Testing a local energy with a kink for a quartic-plus-sextic potential on the line

(a) A particle on the line has H = −d²/dx² + V with V = x⁶/2 − x⁴ (ħ²/2m = 1). E₀ is its lowest energy. It is claimed that ξ = exp(|x|/4 − 3x²/10) has Hξ/ξ ≥ C = −101/500 for x ≠ 0, and hence that E₀ ≥ C. Check the argument and its conclusion.
(b) As in (a), with V = 9x⁶ − x⁴, ξ = exp(|x|/4 − 9x²/10) and C = 27/20.

Bounds are rounded outwards (lower ones down, upper ones up). Gaps and percentages come from the rounded numbers as printed.

(a) The ground state has no node, so work among even states. By symmetry all formulas are written for x > 0.

With W = −ξ′/ξ = 3x/5 − 1/4 and U = V + W′ − W²,
  W′ = 3/5 and W² = 9x²/25 − 3x/10 + 1/16
  U = x⁶/2 − x⁴ − 9x²/25 + 3x/10 + 43/80
  U + 101/500 = x⁶/2 − x⁴ − 9x²/25 + 3x/10 + 1479/2000 = x(x − 6/5)²(x³/2 + 6x²/5 + 29x/25 + 132/125) + (63/125)(x − 2543/2100)² + 236/546875 ≥ 0
so the premise is right. But W jumps from 1/4 to −1/4 at the origin, which adds −(1/2)δ(x) to U. The argument proves only H + (1/2)δ(x) ≥ −101/500.

For real W(x), integrating ‖ψ′ + Wψ‖² by parts gives H = A†A + U, with A = d/dx + W and U = V + W′ − W² (W(0) = 0 leaves no boundary term). As A†A ≥ 0, E₀ ≥ inf U, and a number lies under U if the difference can be written with no negative term. With W = ax², U = x⁶/2 − (a² + 1)x⁴ + 2ax, and inf U is largest near a = 0.680. For W = x²/2,
  W′ = x and W² = x⁴/4
  U = x⁶/2 − 5x⁴/4 + x
  U = x(x − 5/4)²(x³/2 + 768x²/625 + 128x/125 + 16/25) + 53x⁵/2500 + 67x⁴/4000 ≥ 0
so E₀ ≥ 0. That exceeds C, so the conclusion happens to be true.

Upper bound. The mean energy of any trial state is at least E₀. The state ψ = e^(−ax²/2) has ⟨xⁿ⁺²⟩/⟨xⁿ⟩ = (n + 1)/(2a), and kinetic energy a/2. So ⟨H⟩ = a/2 + 15/(16a³) − 3/(4a²), which has a minimum near a = 1.20, and a = 1 gives E₀ ≤ 1/2 + 15/16 − 3/4 = 11/16 < 0.69.

A more flexible state does better. Take ψ = (1 + x²)φ with φ = e^(−x²), so that ψ′/φ = −2x³. Averaging over the normalized φ², ⟨xⁿ⁺²⟩/⟨xⁿ⟩ = (n + 1)/4, so ⟨x²⟩ = 1/4, ⟨x⁴⟩ = 3/16, ⟨x⁶⟩ = 15/64 and ⟨x¹⁰⟩ = 945/1024. Then
  norm = ⟨x⁴ + 2x² + 1⟩ = 3/16 + 1/2 + 1 = 27/16
  kinetic = ⟨4x⁶⟩ = 15/16
  potential = ⟨x¹⁰/2 − 3x⁶/2 − x⁴⟩ = 945/2048 − 45/128 − 3/16 = −159/2048
and E₀ ≤ (15/16 − 159/2048)/(27/16) = 587/1152 < 0.51.

So 0.00 ≤ E₀ ≤ 0.51, a gap of 48% of the zero-point energy (1.07). Numerically (uncertified) E₀ ≈ 0.476. On the same scale the lower bound misses it by 44%, and the upper bounds 0.69 and 0.51 by 20% and 3.2%. C = −0.202 lies below the numerical E₀ by 63% of that scale.

(b) With W = −ξ′/ξ = 9x/5 − 1/4 and U = V + W′ − W²,
  W′ = 9/5 and W² = 81x²/25 − 9x/10 + 1/16
  U = 9x⁶ − x⁴ − 81x²/25 + 9x/10 + 139/80
  U − 27/20 = 9x⁶ − x⁴ − 81x²/25 + 9x/10 + 31/80 = x(x − 3/5)²(9x³ + 54x²/5 + 218x/25 + 822/125) + (189/125)(x − 1/2)² + 279x/6250 + 19/2000 ≥ 0
so the premise is right. But W jumps from 1/4 to −1/4 at the origin, which adds −(1/2)δ(x) to U. The argument proves only H + (1/2)δ(x) ≥ 27/20.

With W = bx³ + ax, U = (9 − b²)x⁶ − (2ab + 1)x⁴ + (3b − a²)x² + a, and inf U is largest near a = 1.76 and b = 1.67. For W = 7x³/4 + 7x/4,
  W′ = 21x²/4 + 7/4 and W² = 49x⁶/16 + 49x⁴/8 + 49x²/16
  U = 95x⁶/16 − 57x⁴/8 + 35x²/16 + 7/4
  U − 7/4 = 95x⁶/16 − 57x⁴/8 + 35x²/16 = (95/16)x²(x² − 3/5)² + x²/20 ≥ 0
so E₀ ≥ 7/4 = 1.75. That exceeds C, so the conclusion happens to be true.

Upper bound. The state ψ = e^(−ax²/2) has ⟨xⁿ⁺²⟩/⟨xⁿ⟩ = (n + 1)/(2a), and kinetic energy a/2. So ⟨H⟩ = a/2 + 135/(8a³) − 3/(4a²), which has a minimum near a = 3.10, and a = 3 gives E₀ ≤ 3/2 + 5/8 − 1/12 = 49/24 < 2.042.

A more flexible state does better. Take ψ = (1 + 5x²/3)φ with φ = e^(−5x²/2), so that ψ′/φ = −25x³/3 − 5x/3. Averaging over the normalized φ², ⟨xⁿ⁺²⟩/⟨xⁿ⟩ = (n + 1)/10, so ⟨x²⟩ = 1/10, ⟨x⁴⟩ = 3/100, ⟨x⁶⟩ = 3/200, ⟨x⁸⟩ = 21/2000 and ⟨x¹⁰⟩ = 189/20000. Then
  norm = ⟨25x⁴/9 + 10x²/3 + 1⟩ = 1/12 + 1/3 + 1 = 17/12
  kinetic = ⟨625x⁶/9 + 250x⁴/9 + 25x²/9⟩ = 25/24 + 5/6 + 5/18 = 155/72
  potential = ⟨25x¹⁰ + 245x⁸/9 + 17x⁶/3 − x⁴⟩ = 189/800 + 343/1200 + 17/200 − 3/100 = 277/480
and E₀ ≤ (155/72 + 277/480)/(17/12) = 3931/2040 < 1.927.

So 1.750 ≤ E₀ ≤ 1.927, a gap of 9.3% of the zero-point energy (1.90). Numerically (uncertified) E₀ ≈ 1.8990. On the same scale the lower bound misses it by 7.8%, and the upper bounds 2.042 and 1.927 by 7.5% and 1.5%. C = 1.35 lies below the numerical E₀ by 29% of that scale.